Exactly solvable pieces for the mixed-spin (1/2, 1) Heisenberg model on the triangular kagome lattice with the short diagonals of its dodecagons, J = (1/3, −1/2, 1, 1/3)

Spins 1/2 (A sites) and 1 (B sites) sit on the infinite triangular kagome lattice with the short diagonals of its dodecagons. Its 2D cell has nine sites (A1 to A3, B1 to B6), and B1(0,−1) is B1 shifted by (0,−1) cells. Each cell's 30 bonds form four symmetry classes:
class 1, J₁ = 1/3: A1–B1(0,−1), A1–B3(1,−1), A1–B4, A1–B6, A2–B1, A2–B2, A2–B4, A2–B5, A3–B2, A3–B3, A3–B5(−1,0), A3–B6 (making a connected net)
class 2, J₂ = −1/2: B1–B3(1,0), B1–B5, B2–B4, B2–B6, B3–B5(−1,0), B4–B6 (making triangles)
class 3, J₃ = 1: A1–A2, A1–A2(0,−1), A1–A3, A1–A3(1,−1), A2–A3, A2–A3(1,0) (short diagonals, making a connected net)
class 4, J₄ = 1/3: B1–B2, B1–B6(0,1), B2–B3, B3–B4(−1,1), B4–B5, B5–B6(1,0) (short diagonals, making hexagons)
H = Σ J Sᵢ·Sⱼ counts each bond once, with ħ = 1. Bound the ground-state energy per site, e.

Decimal bounds are rounded outwards (lower ones down, upper ones up). Gaps and percentages come from the printed numbers.

Let cₖ be the mean of ⟨S·S⟩ over class k. The classes have 4/3, 2/3, 2/3 and 2/3 bonds per site, so e = (4/9)c₁ − (1/3)c₂ + (2/3)c₃ + (2/9)c₄. An operator inequality on a small piece, averaged over its symmetry copies, constrains c₁, c₂, c₃ and c₄ in any state. Minimizing e under such constraints gives a lower bound. A piece's sites are numbered as listed, and a sum of spins shares its letter with its quantum number.

Single bonds allow −1 ≤ c₁ ≤ 1/2 for spins 1/2 and 1, −2 ≤ c₂, c₄ ≤ 1 for spins 1 and 1 and −3/4 ≤ c₃ ≤ 1/4 for spins 1/2 and 1/2, so e ≥ −31/18, with the optimum c = (−1, 1, −3/4, −2).

Stars.
(a) On the four-arm star {A1, A2, A3, A2(0,−1), A3(1,−1)}, K = S₂+S₃+S₄+S₅ and T = S₁+K give S₁·K = (1/2)T(T+1) − (1/2)K(K+1) − 3/8, with minimum −3/2 at (K, T) = (2, 3/2) (next −1 at (1, 1/2), then 0 at (0, 1/2)). Its four bonds of class 3 give 4c₃ ≥ −3/2, which the last optimum's −3 violates.
(b) On the four-arm star {B1, A2, A1(0,1), B2, B6(0,1)}, K = S₂+S₃+S₄+S₅ and T = S₁+K give S₁·K = (1/2)T(T+1) − (1/2)K(K+1) − 1, with minimum −4 at (K, T) = (3, 2) (next −3 at (2, 1), then −2 at (1, 0)). Its bonds 1–2, 1–3 (class 1) and 1–4, 1–5 (class 4) give 2c₁ + 2c₄ ≥ −4, which the last optimum's −6 violates.
(c) On the eight-arm star {A1, A2, A3, A2(0,−1), A3(1,−1), B4, B6, B1(0,−1), B3(1,−1)}, K = S₂+…+S₉ and T = S₁+K give S₁·K = (1/2)T(T+1) − (1/2)K(K+1) − 3/8, with minimum −7/2 at (K, T) = (6, 11/2) (next −3 at (5, 9/2), then −5/2 at (4, 7/2)). Its bonds 1–6, 1–7, 1–8, 1–9 (class 1) and 1–2, 1–3, 1–4, 1–5 (class 3) give 4c₁ + 4c₃ ≥ −7/2, which the last optimum's −7 violates.
By c₂ ≤ 1, (a), (b) and (c), e = (1/3)(−c₂) + (1/9)(4c₃) + (1/9)(2c₁ + 2c₄) + (1/18)(4c₁ + 4c₃) ≥ −1/3 − 1/6 − 4/9 − 7/36 = −41/36, now at c = (−1/2, 1, −3/8, −3/2).

Simplices.
(d) On the triangle {A2, B1, B2}, T = S₁+S₂+S₃ gives S₁·S₂ + S₁·S₃ + S₂·S₃ = (1/2)T(T+1) − 19/8, with minimum −2 at T = 1/2 (next −1/2 at 3/2, then 2 at 5/2). Its bonds 1–2, 1–3 (class 1) and 2–3 (class 4) give 2c₁ + c₄ ≥ −2, which the last optimum's −5/2 violates.
(e) On the triangle {A1, A2, A3}, T = S₁+S₂+S₃ gives S₁·S₂ + S₁·S₃ + S₂·S₃ = (1/2)T(T+1) − 9/8, with minimum −3/4 at T = 1/2 (next 3/4 at 3/2). Its three bonds of class 3 give 3c₃ ≥ −3/4, which the last optimum's −9/8 violates.
By c₂ ≤ 1, (d) and (e), e = (1/3)(−c₂) + (2/9)(2c₁ + c₄) + (2/9)(3c₃) ≥ −1/3 − 4/9 − 1/6 = −17/18, now at c = (−5/8, 1, −1/4, −3/4).

Complete multipartite pieces gain nothing, as c = (−5/8, 1, −1/4, −3/4) still satisfies all 12 inequalities kept for these pieces, which aren't listed here.

Pieces with weighted inner bonds.
(f) On the bow tie {B1, A2, B2, A1(0,1), B6(0,1)}, K = S₂+S₃, L = S₄+S₅, M = K+L and T = S₁+M give 3S₁·M + 2S₄·S₅ + 2S₂·S₃ = (3/2)T(T+1) − (3/2)M(M+1) + L(L+1) + K(K+1) − 17/2, with minimum −10 at (K, L, M, T) = (1/2, 1/2, 1, 0), (1/2, 3/2, 2, 1) and (3/2, 3/2, 3, 2) (next −7), up to swapping like groups of sites. Its bonds 1–2, 1–4, 2–3, 4–5 (class 1) and 1–3, 1–5 (class 4), counted with their weights, give 10c₁ + 6c₄ ≥ −10, which the last optimum's −43/4 violates.
(g) On the four-triangle windmill {A1, A2, B4, A3, B6, A2(0,−1), B1(0,−1), A3(1,−1), B3(1,−1)}, K = S₂+S₃, L = S₄+S₅, M = S₆+S₇, N = S₈+S₉, P = K+L+M+N and T = S₁+P give 3S₁·P + S₈·S₉ + S₆·S₇ + S₄·S₅ + S₂·S₃ = (3/2)T(T+1) − (3/2)P(P+1) + (1/2)N(N+1) + (1/2)M(M+1) + (1/2)L(L+1) + (1/2)K(K+1) − 53/8, with minimum −17/2 at (K, L, M, N, P, T) = (1/2, 1/2, 1/2, 1/2, 2, 3/2), (1/2, 1/2, 1/2, 3/2, 3, 5/2), (1/2, 1/2, 3/2, 3/2, 4, 7/2), (1/2, 3/2, 3/2, 3/2, 5, 9/2) and (3/2, 3/2, 3/2, 3/2, 6, 11/2) (next −7), up to swapping like groups of sites. Its eight class-1 and four class-3 bonds, counted with their weights, give 16c₁ + 12c₃ ≥ −17/2, which the last optimum's −13 violates.
By c₂ ≤ 1, (e), (f) and (g), e = (1/3)(−c₂) + (11/54)(3c₃) + (1/27)(10c₁ + 6c₄) + (1/216)(16c₁ + 12c₃) ≥ −1/3 − 11/72 − 10/27 − 17/432 = −43/48, now at c = (−11/32, 1, −1/4, −35/32).

Trial states give upper bounds.
Point the spins in a plane, with A1 at 0°, A2 at 105°, A3 at 225°, B1 at 60°, B2 at 255°, B3 at 60°, B4 at 255°, B5 at 60°, B6 at 255°, and turn them by 0° and 330° per cell along the two axes. Then c₁ = (1/12)cos 30° + (1/12)cos 45° + (1/12)cos 90° + (1/12)cos 105° + (1/12)cos 150° + (1/12)cos 165°, c₂ = cos 0°, c₃ = (1/12)cos 105° + (1/12)cos 120° + (1/12)cos 135° and c₄ = cos 165°, so e ≤ −0.6485.
Put A3, B2, B4 and B6 down and A1, A2, B1, B3 and B5 up in every cell. Then 6 of 12, 0 of 6, 4 of 6 and 6 of 6 bonds are antiparallel, so c = (0, 1, −1/12, −1) and e ≤ −11/18 < −0.6111.
On each antiparallel bond, with i up and j down, now apply exp(−2iθ SˣᵢSʸⱼ), and write s = sin θ, u = cos θ. These gates commute, and a partner of spin S shortens a site's mean spin by u^(2S). Summing 2S over a site's partners gives m = 6 (A1, A2, B4), 8 (A3), 4 (B1) and 5 (B2, B3, B5, B6). With g = uᵐ⁻¹, a gated bond's ⟨S·S⟩ is multiplied by gᵢgⱼ + s(gᵢ + gⱼ), and any other's by u^(2S) for each partner that its ends don't share:
  c₁ = (1/12)u⁵ + (1/12)u⁶ + (1/12)u⁷ − (1/12)u⁹ − (1/12)u¹⁰ − (1/12)u¹¹ − (1/6)su⁴ − (1/4)su⁵ − (1/12)su⁷
  c₂ = (1/6)u⁸ + (2/3)u⁹ + (1/6)u¹⁰
  c₃ = (1/24)u⁶ + (1/24)u¹⁰ − (1/6)u¹² − (1/6)su⁵ − (1/6)su⁷
  c₄ = −(1/3)u⁷ − (1/3)u⁸ − (1/3)u⁹ − (1/3)su³ − (4/3)su⁴ − (1/3)su⁵
At s = 0.14, c ≈ (−0.0575, 0.9148, −0.1150, −1.1930) and e ≤ −0.6722.

Each row keeps the pieces above it, except in the last column. Gaps run from the exact fractions above to the −0.6722 of the gated state, relative to its magnitude.
pieces added | inequalities kept for these pieces (the strongest for each left side) | e ≥ | gap | e ≥ from these and single bonds
single bonds | 8 | −1.7223 | 156% | −1.7223
stars | 22 | −1.1389 | 69% | −1.1389
simplices | 5 | −0.9445 | 41% | −0.9445
complete multipartite pieces | 12 | −0.9445 | 41% | −1.5000
pieces with weighted inner bonds | 243 | −0.8959 | 33% | −0.8959
The last column also rests on:
  2c₁ + 2c₃ ≥ −5/2, from equal weights on the square {A1, A2, A3, B4} (opposite corners first)
  6c₃ ≥ −3/2, from weights 1 (1–2, 1–3, 1–4, 1–5, 2–3, 4–5) on the bow tie {A1, A2, A3, A2(0,−1), A3(1,−1)}
  for complete multipartite pieces, e = (1/3)(−c₂) + (2/9)c₃ + (2/9)c₄ + (2/9)(2c₁ + 2c₃) ≥ −1/3 − 1/6 − 4/9 − 5/9 = −3/2
  for pieces with weighted inner bonds, e = (1/3)(−c₂) + (11/108)(6c₃) + (1/27)(10c₁ + 6c₄) + (1/216)(16c₁ + 12c₃) ≥ −1/3 − 11/72 − 10/27 − 17/432 = −43/48
Of the inequalities kept in all rows together, 273 aren't printed above, as no bound in the table needs them.

So −0.8959 ≤ e ≤ −0.6722. The gated state leaves slack 0.0852 in c₂ ≤ 1, 0.4050 in (e), 2.2670 in (f) and 6.2000 in (g). Multiplied by 1/3, 11/54, 1/27 and 1/216, that is 13%, 37%, 38% and 13% of the gap of 0.2237 (101% in all, owing to rounding). With e ≤ −0.6722, single bonds and the lettered inequalities force c₁ ≥ −0.619; c₂ ≥ 0.329; −0.250 ≤ c₃ ≤ 0.116; c₄ ≤ −0.087.